Ground state of 15 particles with the inverse-cube repulsion 1/r³ on an open cylinder

15 identical classical particles lie on the cylinder ρ = 1, 0 ≤ z ≤ 2 (ρ is the distance from the z axis). Each of the 105 pairs adds v = 1/r³, with r the straight-line distance. Enclose the lowest energy E₀ over all configurations.

Bounds are rounded outwards (lower ones down, upper ones up). Gaps come from the printed bounds, and shares of the gap are rounded so that they add up.

The tangent in r² at r = 2.07 gives v ≥ 0.28185 − 0.039468r² (rounded outwards). All points lie in a ball of squared radius 2, so Σ_pairs r² ≤ 450, and E₀ ≥ 11.8. A regular 15-gon at ρ = 1 has the distances 0.416, 0.813, 1.176, 1.486, 1.732, 1.902, 1.989. Unrounded, they give v = 13.9, 1.86, 0.616, 0.305, 0.192, 0.145, 0.127, so E₀ ≤ 258.

The best of 600 numerical descents (point group D5h), with its particles grouped by place on the meridian, and with distances and energies from the unrounded positions:
particles | ρ | z | azimuths φ (°) | nearest r | Σv within
5 | 1 | 0 | 0 72 144 216 288 | 1.176 | 3.804
5 | 1 | 1 | 36 108 180 252 324 | 1.176 | 3.804
5 | 1 | 2 | 0 72 144 216 288 | 1.176 | 3.804
Pairs between rows add 8.056 (1 with 2), 1.902 (1 with 3), 8.056 (2 with 3). The total, verified and rounded up, gives E₀ ≤ 29.426.

Let K(x, x′) = Σ_m K_m(s, s′) cos m(φ − φ′), s being the place on the meridian. If each K_m is a positive semidefinite form in a few functions of s, then Σ_ij K, with i = j included, is a sum of squares. Subtracting it and sharing the one-body terms among the pairs gives E₀ ≥ 105 min [v − 2K(x, x′) + W(x) + W(x′)] with W = −K(x, x)/14. With functions adapted to the trial configuration above, a semidefinite program picks K at sampled positions, and the minimum is then bounded rigorously on small cells that cover all positions. Its dual, the relaxed optimum, is a pair distribution that no configuration need have. The table gives its (uncertified) particle count and mean z in zones cut midway between the rows above. Gaps are relative to 15a|v′(a)| = 27.4, with a = 1.18 the median nearest distance.
functions for m = 0, 1, … | relaxed optimum | lower bound | gap | seconds
3 2 1 | 7.44 at 0.04, 0.15 at 1.05, 7.41 at 1.96 | 18.2 | 41% | 7.4
4 3 2 2 | 6.12 at 0.01, 2.73 at 1, 6.15 at 1.99 | 23.71 | 21% | 7.7
6 5 4 3 3 1 | 5.38 at ≈0, 4.24 at 1, 5.38 at 2 | 28.968 | 1.7% | 10
8 6 6 6 5 4 4 2 | 5.31 at ≈0, 4.39 at 1, 5.3 at 2 | 29.147 | 1.0% | 11
10 9 8 8 8 7 6 6 5 4 2 | 5.3 at ≈0, 4.41 at 1, 5.29 at 2 | 29.220 | 0.75% | 15

A harmonic costs nothing on a thin ring where its own sum vanishes. On the trial's first row of 5, the unrounded angles give Σ_ij cos m(φ − φ′) = 0, 0, 0, 0, 25, 0, 0, 0, 0, 25 for m = 1 to 10. Of the best kernel's gap of 0.206 (with shares from unrounded values), 48% is the trial's Σ_ij K, led by m = 0 (44%) and m = 5 (4%). Passing from sampled positions to whole cells loses 4%, and the rest is pairs above the minimum.

The number n of particles with 0.5 < z < 1.5 is 5 in the trial and 4.41 in the best kernel's relaxed optimum. Once n is fixed, pairs with two, one or no particles there can have separate minima. For n = 5 a new kernel gives 10 × 0.372216 + 50 × 0.305068 + 45 × 0.232123 ≥ 29.421. One more kernel is made for n = 0 to 4 together and one for n = 6 to 15 together (49 s in all), and each n takes the best bound from any kernel, the earlier ones included:
n | E, at least
0 to 2 | 30.087
3 | 29.753
4 | 29.339
5 | 29.421
6 | 30.710
7 | 31.952
8 to 15 | 33.046
Bounds above 29.426 rule out all but n = 4 and 5 for a ground state. In all, 29.339 ≤ E₀ ≤ 29.426, a gap of 0.32% against the tangent's 64%.